From DQG towards DQG+T1+T2, one inequality at a time: HCPH with its H1–C–P–H2 dihedral at 150°, (5e, 5o)

The model geometry is planar Cs, with these bond lengths in Å: C–P 1.63; C–H1 1.09; P–H2 1.44. Angles: H1–C–P 140°, H2–P–C 99°. Dihedral: H1–C–P–H2 180°. From there the two halves turn rigidly about C–P, until the dihedral H1–C–P–H2 is 150°. H is the Coulomb Hamiltonian of 5 electrons in the 5 natural orbitals of a doublet CASSCF/def2-SVP solution, with 9 inner orbitals kept full. This finite model is defined by its integrals in double precision, and its lower bounds say nothing about the continuum.

Orbitals (main atomic weights):
1: σ(C–P); P 3p 41%, C 2p 30%
2: π(C–P); P 3p 50%, C 2p 48%
3: on C; C 2p 83%
4: π*(C–P); C 2p 50%, P 3p 49%
5: σ*(C–P); P 3p 42%, C 2s 22%, C 2p 19%

The determinant Φ with occupations |22100⟩ and unpaired spins up lies at −379.5177 hartree. E is H's lowest doublet eigenvalue, in millihartree (mEh) from there, and −E will be called the correlation energy. Starting from the DQG lower bound, how much does each short violated inequality of type T1 or T2 buy?

Energy bounds are rounded outwards (lower ones down, upper ones up). The gaps and percentages that follow come from the printed numbers.

⟨H⟩ is linear in the one- and two-electron density matrices (the moments), so its minimum under conditions that every state obeys is a lower bound, here certified in interval arithmetic. The minimizing moments are called the optimum. With annihilators a, occupations n = a†a and their total N, ⟨B†B⟩ ≥ 0 for any linear combination B of monomials aa (D), a†a† (Q) or a†a (G). For aaa (T1) or a†aa (T2), the three-electron terms cancel in ⟨B†B + BB†⟩ ≥ 0. With S_z = S = 1/2, the sum rules are ⟨X(N↑ − 3)⟩ = ⟨X(N↓ − 2)⟩ = ⟨XS₊⟩ = 0 for X = 1 or a†a.

Full CI (75 doublet functions) gives a state Ψ with the leading weights |22100⟩ 0.926, |20120⟩ 0.042, |21110⟩ 0.015, |11111⟩ 0.010, |02102⟩ 0.0035, |12101⟩ 0.0012 and occupations 1.979, 1.888, 1.000, 0.112, 0.021. Ψ proves E ≤ −56.7828 and is numerically exact, so a lower bound's gap to that is its own slack. DQG gives E ≥ −58.93, a gap of 3.8% of the correlation energy, and DQG+T1+T2 gives E ≥ −56.8209 (0.067%, in 1.2 s). Each step below finds a few monomials that expose a violation in the last optimum, imposes the condition on all their combinations (a small block of its matrix), and minimizes again. Progress is given as a share of the way from DQG to DQG+T1+T2. Moments are uncertified, and those of the DQG optimum include the occupations 1.976, 1.881, 1.000, 0.119, 0.023.

Step 1. The optimum violates T1 on orbitals 2 [π(C–P)] and 4 [π*(C–P)]. For B = a₄↓a₄↑a₂↓ (braces are anticommutators), {B†, B} = n₂↓n₄↑n₄↓ + (1−n₂↓)(1−n₄↑)(1−n₄↓) = 1 − n₂↓ − n₄↑ − n₄↓ + n₂↓n₄↑ + n₂↓n₄↓ + n₄↑n₄↓ has the mean 0.0007 in Ψ, but −0.0007 in that optimum. Then E ≥ −58.92, up by 0.01, and 0.5% of the way.

Step 2. The optimum violates T1 on orbitals 1 [σ(C–P)], 2 [π(C–P)], 4 [π*(C–P)] and 5 [σ*(C–P)]. Take B₁ = a₅↓a₄↓a₁↑ and B₂ = a₄↓a₄↑a₂↓.
rounded mean of | Ψ | after step 1
{B₁†, B₁} = n₁↑n₄↓n₅↓ + (1−n₁↑)(1−n₄↓)(1−n₅↓) = 1 − n₁↑ − n₄↓ − n₅↓ + n₁↑n₄↓ + n₁↑n₅↓ + n₄↓n₅↓ | 0.0026 | 0.0026
{B₂†, B₂} = n₂↓n₄↑n₄↓ + (1−n₂↓)(1−n₄↑)(1−n₄↓) | 0.0007 | 0.0000
{B₁†, B₂} = −[n₄↓ + (1−n₄↓)]a†₁↑a†₅↓a₄↑a₂↓ = −a†₁↑a†₅↓a₄↑a₂↓ | 0.0011 | 0.0017
In the last column B₂ has a mean square of about zero, which by Cauchy–Schwarz leaves no room for such a cross term. For B = B₁ − 2B₂, ⟨B†B + BB†⟩ = 0.0026 + 4×0.0000 − 4×0.0017 = −0.0042, against 0.0010 in Ψ. Then E ≥ −58.90, up by 0.02, and 1.4% of the way.

Step 3. The optimum violates T1 on orbitals 1 [σ(C–P)], 3 [on C] and 5 [σ*(C–P)]. Take B₁ = a₅↓a₅↑a₃↑ and B₂ = a₅↑a₃↓a₁↑.
rounded mean of | Ψ | after step 2
{B₁†, B₁} = n₃↑n₅↑n₅↓ + (1−n₃↑)(1−n₅↑)(1−n₅↓) = 1 − n₃↑ − n₅↑ − n₅↓ + n₃↑n₅↑ + n₃↑n₅↓ + n₅↑n₅↓ | 0.0144 | 0.0161
{B₂†, B₂} = n₁↑n₃↓n₅↑ + (1−n₁↑)(1−n₃↓)(1−n₅↑) | 0.0017 | 0.0010
{B₁†, B₂} = −[n₅↑ + (1−n₅↑)]a†₃↑a†₅↓a₃↓a₁↑ = −a†₃↑a†₅↓a₃↓a₁↑ | −0.0043 | −0.0053
In the last column the cross term's size exceeds the Cauchy–Schwarz limit √(0.0161×0.0010) = 0.0040. For B = B₁ + 3B₂, ⟨B†B + BB†⟩ = 0.0161 + 9×0.0010 − 6×0.0053 = −0.0067, against 0.0039 in Ψ. Then E ≥ −58.88, up by 0.02, and 2.4% of the way.

Step 4. The optimum violates T1 on orbitals 1 [σ(C–P)], 2 [π(C–P)] and 5 [σ*(C–P)]. Take B₁ = a₅↓a₂↓a₁↑ and B₂ = a₅↓a₂↑a₁↓.
rounded mean of | Ψ | after step 3
{B₁†, B₁} = n₁↑n₂↓n₅↓ + (1−n₁↑)(1−n₂↓)(1−n₅↓) = 1 − n₁↑ − n₂↓ − n₅↓ + n₁↑n₂↓ + n₁↑n₅↓ + n₂↓n₅↓ | 0.0071 | 0.0072
{B₂†, B₂} = n₁↓n₂↑n₅↓ + (1−n₁↓)(1−n₂↑)(1−n₅↓) | 0.0017 | 0.0010
{B₁†, B₂} = [n₅↓ + (1−n₅↓)]a†₁↑a†₂↓a₂↑a₁↓ = a†₁↑a†₂↓a₂↑a₁↓ | −0.0031 | −0.0034
In the last column the cross term's size exceeds the Cauchy–Schwarz limit √(0.0072×0.0010) = 0.0027. For B = B₁ + 2B₂, ⟨B†B + BB†⟩ = 0.0072 + 4×0.0010 − 4×0.0034 = −0.0024, against 0.0015 in Ψ. Then E ≥ −58.88, with no visible gain.

Step 5. The optimum violates T1 on orbitals 1 [σ(C–P)], 3 [on C] and 5 [σ*(C–P)]. Take B₁ = a₃↓a₁↓a₁↑ and B₂ = a₅↓a₃↑a₁↓.
rounded mean of | Ψ | after step 4
{B₁†, B₁} = n₁↑n₁↓n₃↓ + (1−n₁↑)(1−n₁↓)(1−n₃↓) = 1 − n₁↑ − n₁↓ − n₃↓ + n₁↑n₁↓ + n₁↑n₃↓ + n₁↓n₃↓ | 0.0147 | 0.0154
{B₂†, B₂} = n₁↓n₃↑n₅↓ + (1−n₁↓)(1−n₃↑)(1−n₅↓) | 0.0019 | 0.0012
{B₁†, B₂} = −[n₁↓ + (1−n₁↓)]a†₁↑a†₃↓a₅↓a₃↑ = −a†₁↑a†₃↓a₅↓a₃↑ | −0.0043 | −0.0051
In the last column the cross term's size exceeds the Cauchy–Schwarz limit √(0.0154×0.0012) = 0.0043. For B = B₁ + 3B₂, ⟨B†B + BB†⟩ = 0.0154 + 9×0.0012 − 6×0.0051 = −0.0044, against 0.0060 in Ψ. Then E ≥ −58.88, with no visible gain.

Step 6. The optimum violates T1 on orbitals 1 [σ(C–P)], 3 [on C] and 5 [σ*(C–P)]. Take B₁ = a₅↑a₃↑a₁↓ and B₂ = a₅↑a₁↓a₁↑.
rounded mean of | Ψ | after step 5
{B₁†, B₁} = n₁↓n₃↑n₅↑ + (1−n₁↓)(1−n₃↑)(1−n₅↑) = 1 − n₁↓ − n₃↑ − n₅↑ + n₁↓n₃↑ + n₁↓n₅↑ + n₃↑n₅↑ | 0.00492 | 0.00439
{B₂†, B₂} = n₁↑n₁↓n₅↑ + (1−n₁↑)(1−n₁↓)(1−n₅↑) | 0.00106 | 0.00039
{B₁†, B₂} = −[n₁↓n₅↑ − (1−n₁↓)(1−n₅↑)]a†₃↑a₁↑ = (1 − n₁↓ − n₅↑)a†₃↑a₁↑ | 0.00150 | 0.00189
In the last column the cross term's size exceeds the Cauchy–Schwarz limit √(0.00439×0.00039) = 0.00131. For B = B₁ − 2B₂, ⟨B†B + BB†⟩ = 0.00439 + 4×0.00039 − 4×0.00189 = −0.00161, against 0.00316 in Ψ. Then E ≥ −58.87, up by 0.01, and 2.8% of the way.

Step 7. The optimum violates T1 on orbitals 1 [σ(C–P)], 2 [π(C–P)] and 5 [σ*(C–P)]. Take B₁ = a₅↓a₂↑a₁↑ and B₂ = a₅↑a₂↓a₁↑.
rounded mean of | Ψ | after step 6
{B₁†, B₁} = n₁↑n₂↑n₅↓ + (1−n₁↑)(1−n₂↑)(1−n₅↓) = 1 − n₁↑ − n₂↑ − n₅↓ + n₁↑n₂↑ + n₁↑n₅↓ + n₂↑n₅↓ | 0.0026 | 0.0014
{B₂†, B₂} = n₁↑n₂↓n₅↑ + (1−n₁↑)(1−n₂↓)(1−n₅↑) | 0.0026 | 0.0011
{B₁†, B₂} = [n₁↑ + (1−n₁↑)]a†₂↑a†₅↓a₅↑a₂↓ = a†₂↑a†₅↓a₅↑a₂↓ | 0.0016 | 0.0017
In the last column the cross term's size exceeds the Cauchy–Schwarz limit √(0.0014×0.0011) = 0.0012. For B = B₁ − B₂, ⟨B†B + BB†⟩ = 0.0014 + 0.0011 − 2×0.0017 = −0.0009, against 0.0020 in Ψ. Then E ≥ −58.86, up by 0.01, and 3.3% of the way.

Step 8. The optimum violates T1 on orbitals 1 [σ(C–P)], 4 [π*(C–P)] and 5 [σ*(C–P)]. Take B₁ = a₅↓a₄↓a₁↑ and B₂ = a₅↓a₄↑a₁↓.
rounded mean of | Ψ | after step 7
{B₁†, B₁} = n₁↑n₄↓n₅↓ + (1−n₁↑)(1−n₄↓)(1−n₅↓) = 1 − n₁↑ − n₄↓ − n₅↓ + n₁↑n₄↓ + n₁↑n₅↓ + n₄↓n₅↓ | 0.00262 | 0.00252
{B₂†, B₂} = n₁↓n₄↑n₅↓ + (1−n₁↓)(1−n₄↑)(1−n₅↓) | 0.00218 | 0.00105
{B₁†, B₂} = [n₅↓ + (1−n₅↓)]a†₁↑a†₄↓a₄↑a₁↓ = a†₁↑a†₄↓a₄↑a₁↓ | 0.00173 | 0.00204
In the last column the cross term's size exceeds the Cauchy–Schwarz limit √(0.00252×0.00105) = 0.00163. For B = B₁ − B₂, ⟨B†B + BB†⟩ = 0.00252 + 0.00105 − 2×0.00204 = −0.00051, against 0.00134 in Ψ. Then E ≥ −58.86, with no visible gain.

Some later steps, taken in the same way:
step | type | the block's lowest eigenvalue | E ≥ | of the way | gap over −E
10 | T1 | −0.00061 | −58.83 | 4.7% | 3.6%
15 | T1 | −0.00039 | −58.75 | 8.5% | 3.5%
20 | T1 | −0.00024 | −58.70 | 11% | 3.4%
30 | T1 | −0.00021 | −58.62 | 15% | 3.2%
40 | T1 | −0.00014 | −58.53 | 19% | 3.1%

At step 10, withdrawing the block of step 1, 2, 3, 4, 5, 6, 7 or 8 would cost under 0.01, under 0.01, 0.01, 0.02, under 0.01, 0.01, under 0.01 or 0.01 mEh. After step 40, the whole matrices still have an eigenvalue of −0.0018 in T1 and −0.0030 in T2.